8 repelling beads joined by 8 springs into a ring of 4 with pendant beads

Classical beads a to h move in three dimensions. Each of the springs ab, bc, be, cd, ch, de, dg, ef has the energy r²/2, and each of the 28 pairs of beads adds 1/r, r being their distance. Springs can cross. Enclose the lowest energy E₀.

Bounds are rounded outwards (lower ones down, upper ones up), the best c down, and energies in other dimensions up. Gaps come from the printed bounds.

For any w > 0, 1/r ≥ m(w) − wr²/2 with m = (3/2)w^(1/3), and equality at w = 1/r³. Giving each pair a weight w leaves Σ m(w) plus a quadratic form in the positions, with the matrix Ω = L − L(w), where L is the springs' graph Laplacian and L(w) that of the weights. So Ω ⪰ 0 proves E₀ ≥ Σ m(w).

Equal weights. The degrees are 1, 3, 3, 3, 3, 1, 1, 1, and det(λ − L) = λ(λ − 2)(λ² − 4λ + 2)²(λ² − 6λ + 4). Its lowest nonzero root, 0.5858, must cover the eigenvalue 8w of L(w), so w = 0.07322 (rounded down) and E₀ ≥ 17.57.

Paths. There are 8, 10, 8, 2 pairs at graph distances D = 1, 2, 3, 4. Try w = c/D³. By Cauchy–Schwarz a pair's r² is at most D times the sum of r² along a shortest path, so it loads each spring there by c/D², shared equally among such paths. The loads, divided by c, are
bc be cd de: 1 + 3/4 + 3/9 + 1/16 = 2.1458
ab ch dg ef: 1 + 2/4 + 3/9 + 1/16 = 1.8958
Loads up to 1 keep Ω ⪰ 0, so c ≈ 0.4660. The unrounded c gives m ≈ 1.1629, 0.5815, 0.3876, 0.2907 and E₀ ≥ 18.80. Testing Ω directly allows c = 0.5696, for 20.10.

Free weights. E is convex in the Gram matrix of the beads, so its minimum in 7 dimensions is easy to find, and its unrounded distances give the best w, here rounded down.
pairs | D | r | w | m
ab ch dg ef | 1 | 1.252 | 0.508 | 1.1969
bc be cd de | 1 | 1.348 | 0.408 | 1.1125
ac ae bf bh cg df dh eg | 2 | 2.403 | 0.072 | 0.6240
bd ce | 2 | 1.906 | 0.144 | 0.7862
ad bg cf eh | 3 | 3.159 | 0.0317 | 0.4747
af ah fg gh | 3 | 3.119 | 0.0329 | 0.4806
ag fh | 4 | 4.411 | 0.0116 | 0.3396
Ω has the diagonal 0.239, 1.356, 1.356, 1.356, 1.356, 0.239, 0.239, 0.239, and exact elimination finds only the positive pivots 0.239, 0.343, 0.761, 1.08, 0.235, 0.001, 0.001. So E₀ ≥ 20.302. Weights of 14 digits (<0.01 s) give 20.313216, and with the best of 150 descents in 3D,
20.313216 ≤ E₀ ≤ 20.313217.

Relative to the upper bound, the gap is 14% with equal weights, 7.4% with paths, 1.0% with the best c and under 0.0001% with free weights. The relaxed optimum spans 2 dimensions (numerically), with Σx² = 11.5, 11.5 along its principal axes. In a ground state the form ½ Σ Ω_ij x_i·x_j of the 14-digit weights can't exceed their gap, 1×10⁻⁶. Past its lowest 3, the eigenvalues of that Ω exceed 0.045, so the squared distances from a plane sum to at most 5×10⁻⁵. In 1D the best found is 25.312.